Smearing bounds for an electron gas in four bands

Point charges Z fill space on a rigid background of charge density −3/(4πr_s³), with Coulomb forces, in Hartree units. We bound the ground-state energy per particle, ε, at r_s = 0.15, 1.5, 6 and 50.

Species | Fixed share | Z | Principal masses | Statistics
A | 0.2 | 1 | 1 | Fermi, twelve flavours
B | 0.1 | 1 | 2 | Fermi, four flavours
C | 0.4 | 1 | 5, 5, 100 | Fermi, six flavours
D | 0.3 | 1 | 8, 8, 160 | Fermi, four flavours

Bounds are rounded outwards (lower ones down, upper ones up) unless marked ≈, and each species' trial energy is rounded up. Gaps come from the printed numbers.

Following Lieb and Narnhofer, smear each charge over a radius R, with a share Q(y) of it within yR. By Newton's theorem that lowers the repulsion, and with the self-energies Z²α/R added the electrostatic energy is positive. Here α = (1 + ∫₀¹Q²/y² dy)/2. The background costs ZβR²/(2r_s³) more, with β = ∫₀¹y² dQ. The best R = r_s∛(Zα/β) bounds the potential energy by −cZ^(5/3)/r_s, where c = (3/2)∛(α²β).

(a) The density ∝ (1 − y²)/y² has Q = (3/2)y − (1/2)y³, so Q²/y² = 9/4 − (3/2)y² + (1/4)y⁴. Then 2α = 1 + 9/4 − 1/2 + 1/20 = 14/5, and β = 1/2 − 3/10 = 1/5. So ∛(α/β) = 1.913 and c ≤ 1.0978.

(b) The density ∝ (1 + y)(1 − y²) has Q = (20/13)y³ + (15/13)y⁴ − (12/13)y⁵ − (10/13)y⁶, so Q²/y² = (400/169)y⁴ + (600/169)y⁵ − (255/169)y⁶ − (760/169)y⁷ − (12/13)y⁸ + (240/169)y⁹ + (100/169)y¹⁰. Then 2α = 1 + 80/169 + 100/169 − 255/1183 − 95/169 − 4/39 + 24/169 + 100/1859 = 53899/39039, and β = 12/13 + 10/13 − 60/91 − 15/26 = 83/182. So ∛(α/β) = 1.148 and c ≤ 0.9019.

(c) The density ∝ y³(1 − y³)² has Q = 6y⁶ − 8y⁹ + 3y¹², so Q²/y² = 36y¹⁰ − 96y¹³ + 100y¹⁶ − 48y¹⁹ + 9y²². Then 2α = 1 + 36/11 − 48/7 + 100/17 − 12/5 + 9/23 = 194076/150535, and β = 9/2 − 72/11 + 18/7 = 81/154. So ∛(α/β) = 1.070 and c ≤ 0.9036.

The uniform ball has α = β = 3/5 and c = 9/10, the best of these. Ideal Fermi seas, with the masses' geometric mean, bound the kinetic energy by (0.2 × 0.11444 + 0.1 × 0.074982 + 0.4 × 0.021248 + 0.3 × 0.014365)/r_s² ≈ 0.043195/r_s². From above, fermions take the best of a Fermi sea, a polarized one and a polarized determinant of Gaussians on a bcc lattice. The species are either mixed but independent, or apart in neutral domains, and the table has each one's energy per particle.

r_s | 0.15 | 1.5 | 6 | 50
ε ≥, (a) | −5.399 | −0.7127 | −0.1818 | −0.02194
ε ≥, (b) | −4.093 | −0.5821 | −0.1492 | −0.01803
ε ≥, (c) | −4.105 | −0.5833 | −0.1495 | −0.01806
ε ≥, uniform balls | −4.081 | −0.5809 | −0.1489 | −0.01799
A mixed | 4.104 (sea) | −0.0474 (sea) | −0.0420 (crystal) | −0.00858 (crystal)
B mixed | 2.208 (sea) | −0.0946 (polarized) | −0.0464 (crystal) | −0.00736 (crystal)
C mixed | −0.362 (sea) | −0.2502 (crystal) | −0.0861 (crystal) | −0.01221 (crystal)
D mixed | −0.721 (sea) | −0.2690 (crystal) | −0.0835 (crystal) | −0.01131 (crystal)
ε ≤, mixed | 0.681 | −0.1997 | −0.0725 | −0.01072
A apart | 13.192 (sea) | −0.0193 (sea) | −0.0474 (polarized) | −0.01366 (crystal)
B apart | 13.045 (sea) | −0.0877 (sea) | −0.0776 (crystal) | −0.01491 (crystal)
C apart | −0.034 (sea) | −0.2979 (crystal) | −0.1116 (crystal) | −0.01635 (crystal)
D apart | −0.606 (sea) | −0.3596 (crystal) | −0.1194 (crystal) | −0.01667 (crystal)
ε ≤, apart | 3.748 | −0.2396 | −0.0977 | −0.01576
best gap/(0.9/r_s) | 79% | 57% | 34% | 12%